A one-dimensional mixture of three Bose gases and one Fermi gas with contact repulsion

Spinless particles fill an infinite line, with ħ = 1, total density 1 and pair potentials λc δ(x − x′). We bound the ground-state energy per particle, E, at λ = 0.05, 0.2, 0.5 and 10.

Species | Density | Mass | c with A | c with B | c with C | c with D
A (boson) | 0.2 | 1 | 5 | 1 | 3 | 0
B (boson) | 0.3 | 2 | 1 | 8 | 4 | 0
C (boson) | 0.3 | 1 | 3 | 4 | 5 | 2
D (fermion) | 0.2 | 1 | 0 | 0 | 2 | –

Bounds on E and e(γ) are rounded outwards (lower ones down, upper ones up). Gaps come from the printed numbers.

A Lieb–Liniger gas of density n, inverse mass μ and coupling g has the energy density μn³e(γ)/2, with γ = g/(μn). Here e rises from γ at weak coupling to π²/3, and is enclosed from its integral equation, at the unrounded γ. The lowest state of any symmetry is bosonic, so this is a lower bound for any set of species that share μ and g. Split H into such pieces, where the μ's of those that hold a species add to at most its 1/mass, and the g's of those that hold a pair to at most its λc. The pieces' energies add to a lower bound. Like fermions never meet, so their coupling counts as ∞.

λ | Piece | n | μ | g | γ | e(γ) ≥ | Energy
0.05 | ABC | 0.8 | 0.12 | 0.05 | 0.521 | 0.3786 | 0.01163
0.05 | AC | 0.5 | 0.44 | 0.05 | 0.227 | 0.1846 | 0.00508
0.05 | BC | 0.6 | 0.26 | 0.15 | 0.962 | 0.6201 | 0.01741
0.05 | A | 0.2 | 0.44 | 0.15 | 1.70 | 0.9428 | 0.00166
0.05 | B | 0.3 | 0.12 | 0.2 | 5.56 | 1.855 | 0.00301
0.05 | D | 0.2 | 1 | ∞ | ∞ | 3.289 | 0.01316
So E ≥ 0.0519. Unused coupling: AC 0.05, CD 0.1.
0.2 | ABC | 0.8 | 0.19 | 0.2 | 1.32 | 0.7847 | 0.0382
0.2 | AC | 0.5 | 0.5 | 0.32 | 1.28 | 0.7690 | 0.0240
0.2 | BC | 0.6 | 0.31 | 0.48 | 2.58 | 1.235 | 0.0413
0.2 | A | 0.2 | 0.31 | 0.48 | 7.74 | 2.121 | 0.0026
0.2 | D | 0.2 | 1 | ∞ | ∞ | 3.289 | 0.0132
So E ≥ 0.119. Unused coupling: AC 0.08, BB 0.92, BC 0.12, CD 0.4.
0.5 | ABC | 0.8 | 0.23 | 0.5 | 2.72 | 1.275 | 0.0751
0.5 | AC | 0.5 | 0.5 | 1 | 4.00 | 1.584 | 0.0495
0.5 | BC | 0.6 | 0.27 | 0.994 | 6.14 | 1.936 | 0.0565
0.5 | A | 0.2 | 0.27 | 1 | 18.5 | 2.686 | 0.0029
0.5 | D | 0.2 | 1 | ∞ | ∞ | 3.289 | 0.0132
So E ≥ 0.197. Unused coupling: BB 2.506, BC 0.506, CC 0.006, CD 1.
10 | ABC | 0.8 | 0.5 | 10 | 25.0 | 2.823 | 0.3613
10 | AC | 0.5 | 0.26 | 20 | 154 | 3.205 | 0.0521
10 | CD | 0.5 | 0.24 | 20 | 167 | 3.212 | 0.0482
10 | A | 0.2 | 0.24 | 20 | 417 | 3.258 | 0.0031
10 | D | 0.2 | 0.76 | ∞ | ∞ | 3.289 | 0.0100
So E ≥ 0.474. Unused coupling: BB 70, BC 30.

From above, a group of species shares one Lieb–Liniger wavefunction, with μ averaged over its particles and g over its pairs. Groups that overlap are independent, and add the mean field λc n n′ for each two of their species. Separate domains divide the line; n is then the density inside one, and its energy is weighted by its share.

λ | Group | Domain (share) | n | μ | g | γ | e(γ) ≤ | Energy
0.05 | AC | 1 (1) | 0.5 | 1 | 0.202 | 0.404 | 0.3056 | 0.01910
0.05 | B | 1 (1) | 0.3 | 0.5 | 0.4 | 2.67 | 1.261 | 0.00851
0.05 | D | 1 (1) | 0.2 | 1 | ∞ | ∞ | 3.290 | 0.01316
Mean field adds 0.02700, so E ≤ 0.0678.
0.2 | A | 1 (0.63) | 20/63 | 1 | 1 | 3.15 | 1.391 | 0.0140
0.2 | B | 1 (0.63) | 10/21 | 0.5 | 1.6 | 6.72 | 2.011 | 0.0342
0.2 | D | 1 (0.63) | 20/63 | 1 | ∞ | ∞ | 3.290 | 0.0332
0.2 | C | 2 (0.37) | 30/37 | 1 | 1 | 1.23 | 0.7484 | 0.0738
Mean field adds 0.0190, so E ≤ 0.175.
0.5 | A | 1 (0.59) | 20/59 | 1 | 2.5 | 7.38 | 2.084 | 0.0239
0.5 | B | 1 (0.59) | 30/59 | 0.5 | 4 | 15.7 | 2.600 | 0.0504
0.5 | D | 1 (0.59) | 20/59 | 1 | ∞ | ∞ | 3.290 | 0.0378
0.5 | C | 2 (0.41) | 30/41 | 1 | 2.5 | 3.42 | 1.456 | 0.1169
Mean field adds 0.0508, so E ≤ 0.280.
10 | AB | 1 (0.6) | 5/6 | 0.7 | 41.6 | 71.3 | 3.114 | 0.3784
10 | D | 1 (0.6) | 1/3 | 1 | ∞ | ∞ | 3.290 | 0.0366
10 | C | 2 (0.4) | 0.75 | 1 | 50 | 66.7 | 3.102 | 0.2617
So E ≤ 0.677.

Method | λ = 0.05 | λ = 0.2 | λ = 0.5 | λ = 10
E ≥, pieces of one species (0.03 s per λ) | 0.0321 | 0.055 | 0.071 | 0.091
E ≥, pieces of up to two species (0.07 s) | 0.0489 | 0.107 | 0.168 | 0.297
E ≥, pieces of up to three species (0.09 s) | 0.0519 | 0.119 | 0.197 | 0.474
E ≥, pieces of up to four species (0.1 s) | 0.0519 | 0.119 | 0.197 | 0.474
E ≤, all independent | 0.0682 | 0.200 | 0.432 | 7.292
E ≤, one group | 1.3982 | 1.399 | 1.399 | 1.399
E ≤, all apart | 0.2025 | 0.453 | 0.709 | 1.297
E ≤, best grouping | 0.0678 | 0.175 | 0.280 | 0.677
best gap/upper bound | 23% | 32% | 30% | 30%